Three lower bounds compared for a quartic single well

(a) A particle on the line has H = −d²/dx² + V with V = x⁴/2 + x³/2 + x²/2 + 2x (ħ²/2m = 1). E₀ is its lowest energy. Bound E₀ by a solvable potential, by a factorization and by Temple's inequality.
(b) As in (a), with V = x⁴ + x³/2 + x²/2 + 2x.

Bounds are rounded outwards (lower ones down, upper ones up). Gaps, percentages and ratios of misses come from the rounded numbers as printed.

(a) The harmonic potential V₀ = 121x²/100 + 121x/50 has levels eₙ = (11/10)(2n + 1) − 121/100. Since
  V − V₀ + 9/25 = x⁴/2 + x³/2 − 71x²/100 − 21x/50 + 9/25 = (x + 6/5)²[(1/2)(x − 7/10)² + 1/400] + (1/400)(x − 6/5)² ≥ 0
min–max gives E₀ ≥ −11/100 − 9/25 = −47/100.

For real W(x), integrating ‖ψ′ + Wψ‖² by parts gives H = A†A + U, with A = d/dx + W and U = V + W′ − W². As A†A ≥ 0, E₀ ≥ inf U, and a number lies under U if the difference can be written with no negative term. With W = kx² + bx + a, U = (1/2 − k²)x⁴ + (1/2 − 2bk)x³ + (−2ak − b² + 1/2)x² + (−2ab + 2k + 2)x + b − a², and inf U is largest near a = 0.854, b = 0.595 and k = −0.414. For W = −3x²/8 + 5x/8 + 7/8,
  W′ = 5/8 − 3x/4 and W² = 9x⁴/64 − 15x³/32 − 17x²/64 + 35x/32 + 49/64
  U = 23x⁴/64 + 31x³/32 + 49x²/64 + 5x/32 − 9/64
  U + 1/6 = (23/64)(x² + 31x/23 + 1/8)² + (135/5888)(x + 23/30)² + 427/61440 ≥ 0
so E₀ ≥ −1/6 > −0.167.

Let E₁ be the next level. The harmonic potential V₀ = 16x²/9 + 8x/3 has levels eₙ = (4/3)(2n + 1) − 1. Since
  V − V₀ + 17/16 = x⁴/2 + x³/2 − 23x²/18 − 2x/3 + 17/16 = (1/2)(x² + x/2 − 17/12)² + (1/72)(x + 3/2)² + 1/36 ≥ 0
min–max gives E₁ ≥ 3 − 17/16 = 31/16 > 11/6. If E₁ ≥ ρ, then (H − E₀)(H − ρ) ≥ 0, so a state of mean energy η < ρ and variance σ² gives Temple's bounds η − σ²/(ρ − η) ≤ E₀ ≤ η.

For ψ = (1 + x/4)φ with φ = e^(−3(x + 1)²/4), Hψ = (x⁵/8 + 5x⁴/8 + x³/16 − 19x²/8 − 31x/16)φ. Averaging over the normalized φ², x is Gaussian with mean −1 and variance 1/3, so ⟨x⟩ = −1, ⟨x²⟩ = 4/3, ⟨x³⟩ = −2, ⟨x⁴⟩ = 10/3, ⟨x⁵⟩ = −6, ⟨x⁶⟩ = 104/9, ⟨x⁷⟩ = −212/9, ⟨x⁸⟩ = 1364/27, ⟨x⁹⟩ = −340/3 and ⟨x¹⁰⟩ = 2384/9. Then
  ‖ψ‖² = ⟨x²/16 + x/2 + 1⟩ = 1/12 − 1/2 + 1 = 7/12
  (ψ, Hψ) = ⟨x⁶/32 + 9x⁵/32 + 41x⁴/64 − 17x³/32 − 183x²/64 − 31x/16⟩ = 13/36 − 27/16 + 205/96 + 17/16 − 61/16 + 31/16 = −1/288
  ‖Hψ‖² = ⟨x¹⁰/64 + 5x⁹/32 + 13x⁸/32 − 33x⁷/64 − 883x⁶/256 − 87x⁵/32 + 691x⁴/128 + 589x³/64 + 961x²/256⟩ = 149/36 − 425/24 + 4433/216 + 583/48 − 11479/288 + 261/16 + 3455/192 − 589/32 + 961/192 = 4/27
so η = (−1/288)/(7/12) = −1/168 and σ² = (4/27)/(7/12) − (1/168)² = 2389/9408. Thus E₀ ≥ −1/168 − (2389/9408)/(11/6 + 1/168) = −89/618 > −0.145.

So −0.145 ≤ E₀ ≤ −0.005, a gap of 9.4% of the zero-point energy (1.49). Numerically (uncertified) E₀ ≈ −0.0375. On the same scale the lower bounds −0.470, −0.167 and −0.145 miss it by 29%, 8.7% and 7.2%, and the upper by 2.2%. Here Temple's inequality comes 0.1295/0.1075 ≈ 1.2 times closer than the factorization.

(b) The harmonic potential V₀ = 25x²/16 + 25x/12 has levels eₙ = (5/4)(2n + 1) − 25/36. Since
  V − V₀ + 1/2 = x⁴ + x³/2 − 17x²/16 − x/12 + 1/2 = (x² + x/4 − 5/8)² + (1/8)(x + 11/12)² + 5/1152 ≥ 0
min–max gives E₀ ≥ 5/9 − 1/2 = 1/18.

With W = kx² + bx + a, U = (1 − k²)x⁴ + (1/2 − 2bk)x³ + (−2ak − b² + 1/2)x² + (−2ab + 2k + 2)x + b − a², and inf U is largest near a = 0.694, b = 0.895 and k = −0.492. For W = −x²/2 + 5x/6 + 2/3,
  W′ = 5/6 − x and W² = x⁴/4 − 5x³/6 + x²/36 + 10x/9 + 4/9
  U = 3x⁴/4 + 4x³/3 + 17x²/36 − x/9 + 7/18
  U − 3/8 = 3x⁴/4 + 4x³/3 + 17x²/36 − x/9 + 1/72 = (3/4)(x² + 8x/9 − 1/12)² + x²/216 + 5/576 ≥ 0
so E₀ ≥ 3/8 = 0.375.

The harmonic potential V₀ = 9x²/4 + 9x/4 has levels eₙ = (3/2)(2n + 1) − 9/16. Since
  V − V₀ + 9/8 = x⁴ + x³/2 − 7x²/4 − x/4 + 9/8 = (x² + x/4 − 1)² + (1/8)(x + 1)² + x²/16 ≥ 0
min–max gives E₁ ≥ 63/16 − 9/8 = 45/16 > 8/3.

For ψ = φ = e^(−(x + 1/2)²), (H − 1)ψ = (x⁴ + x³/2 − 7x²/2 − 2x)φ. Averaging over the normalized φ², x is Gaussian with mean −1/2 and variance 1/4, so ⟨x⟩ = −1/2, ⟨x²⟩ = 1/2, ⟨x³⟩ = −1/2, ⟨x⁴⟩ = 5/8, ⟨x⁵⟩ = −13/16, ⟨x⁶⟩ = 19/16, ⟨x⁷⟩ = −29/16 and ⟨x⁸⟩ = 191/64. Then
  (ψ, (H − 1)ψ) = ⟨x⁴ + x³/2 − 7x²/2 − 2x⟩ = 5/8 − 1/4 − 7/4 + 1 = −3/8
  ‖(H − 1)ψ‖² = ⟨x⁸ + x⁷ − 27x⁶/4 − 15x⁵/2 + 41x⁴/4 + 14x³ + 4x²⟩ = 191/64 − 29/16 − 513/64 + 195/32 + 205/32 − 7 + 2 = 21/32
so η = 1 − 3/8 = 5/8 and σ² = 21/32 − (3/8)² = 33/64. Thus E₀ ≥ 5/8 − (33/64)/(8/3 − 5/8) = 73/196 > 0.372.

So 0.375 ≤ E₀ ≤ 0.625, a gap of 15% of the zero-point energy (1.70). Numerically (uncertified) E₀ ≈ 0.5679. On the same scale the lower bounds 0.055, 0.375 and 0.372 miss it by 30%, 11% and 12%, and the upper by 3.4%.